Forces and potentials from energy bounds for ¹Σ⁺ and ³Σ⁺ in Li₂H₂⁶⁺ (line with spacings R, 2R and R, R = 1.25 bohr)

Two electrons move in the continuum around fixed nuclei: Li(1), Li(2), H(1) and H(2) lie on a line in that order, with spacings R, 2R and R, where R = 1.25. In atomic units Ĥ = h₁ + h₂ + 1/r₁₂, with h = −∇²/2 − 3/r_Li(1) − 3/r_Li(2) − 1/r_H(1) − 1/r_H(2). Energies omit the nuclear repulsion, 1/1.25 + 9/1.25 + 3/2.5 + 2·3/3.75 + 3/5 = 11.4. The point group is C∞v, of whose rotations about the z axis only multiples of 45° are used to sort the states. In each of the sectors ¹Σ⁺ (totally symmetric) and ³Σ⁺, the levels are E₀ ≤ E₁ ≤ …, with each multiplet counted once. What does an enclosure of E₀ prove about the exact state?

Bounds are rounded outwards (lower ones and ρ down, upper ones up), and the factor 2λ + 2c − s is rounded up. Relative widths come from the printed numbers.

Certified lower bounds on the levels of h include −7.955 (1σ), −6.864 (2σ), −3.442 (3σ) and −3.100 (4σ). Their sums bound the levels of Ĥ, as the repulsion is positive. Bazley's projection, 1/r₁₂ ≥ (Q r₁₂ Q)⁻¹ with Q spanned by the pairs of 38 orbitals, restores part of it:

sector | some low configurations without repulsion | Bazley's E₀ ≥ | Bazley's E₁ ≥
¹Σ⁺ | (1σ)² −15.910, 1σ 2σ −14.819, (2σ)² −13.728 | −14.707 | −13.202
³Σ⁺ | 1σ 2σ −14.819, 1σ 3σ −11.397, 1σ 4σ −11.055 | −14.021 | −10.912

A normalized ψ of K correlated Gaussians has λ = ⟨Ĥ⟩ and r = (Ĥ − λ)ψ. Even with half its kinetic energy, h is certified to stay above −14.3. So with T the electrons' kinetic energy and any s > 0, Ĥ + c ≥ (T + s)/2 for c = 28.6 + s/2. Given ρ ≤ E₁ and μ ≥ ⟨r|(Ĥ + c)⁻¹|r⟩, the weighted Temple inequality bounds λ − E₀ by ε = μ(ρ + c)/(ρ − λ). Where Bazley's bound on E₀ is closer, ε is the distance to that. The part χ of ψ orthogonal to the exact state lies above ρ and has ⟨χ|Ĥ − E₀|χ⟩ ≤ ε, so ‖χ‖² ≤ b = ε/(ρ − λ) and ⟨χ|T|χ⟩ ≤ τ = 2ε + (2λ + 2c − s)b. By hydrogen's inequality ⟨χ|1/r|χ⟩ ≤ ‖χ‖‖∇χ‖, its 1/r₁₂ is at most √(bτ), and its Σ1/r over both electrons twice that. For an operator A ≥ 0, √⟨A⟩ obeys the triangle inequality, so the exact mean lies between the two values (√⟨ψ|A|ψ⟩ ± √⟨χ|A|χ⟩)², once the larger is divided by 1 − b. Each step is rounded outwards, with μ covering the rounding of λ, and each ± has one more unit in its last digit for the rounding of the root before it.

¹Σ⁺ has ρ = −13.202, s = 5 and c = 31.1. Some smaller bases give:

K | λ | μ | ε | b | τ | √(T in ψ) ± √τ | exact T
32 | −14.6389 | 0.00604 | 0.0681 | 0.0474 | 1.47 | 2.79 ± 1.23 | [2, 17]
64 | −14.64098 | 0.000604 | 0.00752 | 0.00523 | 0.162 | 2.791 ± 0.404 | [5.6, 10.3]
128 | −14.641199 | 4.21×10⁻⁵ | 0.000524 | 0.000365 | 0.0113 | 2.791 ± 0.108 | [7.1, 8.5]

At K = 256 (49 s), λ = −14.6412129 and μ = 4.45×10⁻⁶. Rounding up, ε = 0.0000554, b = 0.0000554/1.4392129 = 3.85×10⁻⁵, τ = 2·0.0000554 + 27.92·3.85×10⁻⁵ = 0.00119 and √(bτ) = 0.000215.

A | mean in ψ | its root ± √(bound in χ) | exact mean | relative width
T | 7.79133 | 2.7913 ± 0.0346 | [7.59, 7.99] | 5.1%
1/r₁₂ | 1.10591 | 1.0516 ± 0.0148 | [1.074, 1.138] | 5.8%
Σ1/r_Li(1) | 3.59206 | 1.8953 ± 0.0209 | [3.51, 3.68] | 4.7%
Σ1/r_Li(2) | 3.87504 | 1.9685 ± 0.0209 | [3.79, 3.96] | 4.4%
Σ1/r_H(1) | 0.66847 | 0.8176 ± 0.0209 | [0.634, 0.704] | 10%
Σ1/r_H(2) | 0.46867 | 0.6846 ± 0.0209 | [0.440, 0.498] | 12%

³Σ⁺ has ρ = −10.912, s = 10 and c = 33.6. Some smaller bases give:

K | λ | μ | ε | b | τ | √(T in ψ) ± √τ | exact T
32 | −13.9923 | 0.00212 | 0.0157 | 0.00510 | 0.181 | 3.118 ± 0.427 | [7.2, 12.7]
64 | −13.99326 | 0.000208 | 0.00154 | 0.000500 | 0.0177 | 3.118 ± 0.135 | [8.8, 10.6]
128 | −13.993339 | 1.83×10⁻⁵ | 0.000135 | 4.39×10⁻⁵ | 0.00156 | 3.1176 ± 0.0396 | [9.47, 9.97]

At K = 256 (60 s), λ = −13.9933460 and μ = 2.95×10⁻⁶. Rounding up, ε = 0.0000218, b = 0.0000218/3.0813460 = 7.08×10⁻⁶, τ = 2·0.0000218 + 29.22·7.08×10⁻⁶ = 0.000251 and √(bτ) = 4.22×10⁻⁵.

A | mean in ψ | its root ± √(bound in χ) | exact mean | relative width
T | 9.71973 | 3.1176 ± 0.0160 | [9.61, 9.82] | 2.2%
1/r₁₂ | 0.794091 | 0.89112 ± 0.00651 | [0.782, 0.806] | 3.0%
Σ1/r_Li(1) | 3.887939 | 1.97179 ± 0.00920 | [3.851, 3.925] | 1.9%
Σ1/r_Li(2) | 3.902634 | 1.97551 ± 0.00920 | [3.866, 3.940] | 1.9%
Σ1/r_H(1) | 0.668028 | 0.81733 ± 0.00920 | [0.653, 0.684] | 4.6%
Σ1/r_H(2) | 0.467419 | 0.68368 ± 0.00920 | [0.454, 0.481] | 5.8%

The total energy E is E₀ ∈ [λ − ε, λ] plus the centres' own 11.4. The virial theorem gives the force on a uniform stretch, −R dE/dR = E + ⟨T⟩:

state | E | E + ⟨T⟩ | dE/dR | the frame tends to
¹Σ⁺ | [−3.2413, −3.2412] | [4.3487, 4.7488] | [−3.80, −3.47] | expand
³Σ⁺ | [−2.5934, −2.5933] | [7.0166, 7.2267] | [−5.79, −5.61] | expand

The exact means are ordered (with overlapping ones in braces) as follows.
T: ¹Σ⁺ < ³Σ⁺
1/r₁₂: ³Σ⁺ < ¹Σ⁺
Σ1/r_Li(1): ¹Σ⁺ < ³Σ⁺
Σ1/r_Li(2): {¹Σ⁺, ³Σ⁺}
Σ1/r_H(1): {¹Σ⁺, ³Σ⁺}
Σ1/r_H(2): {¹Σ⁺, ³Σ⁺}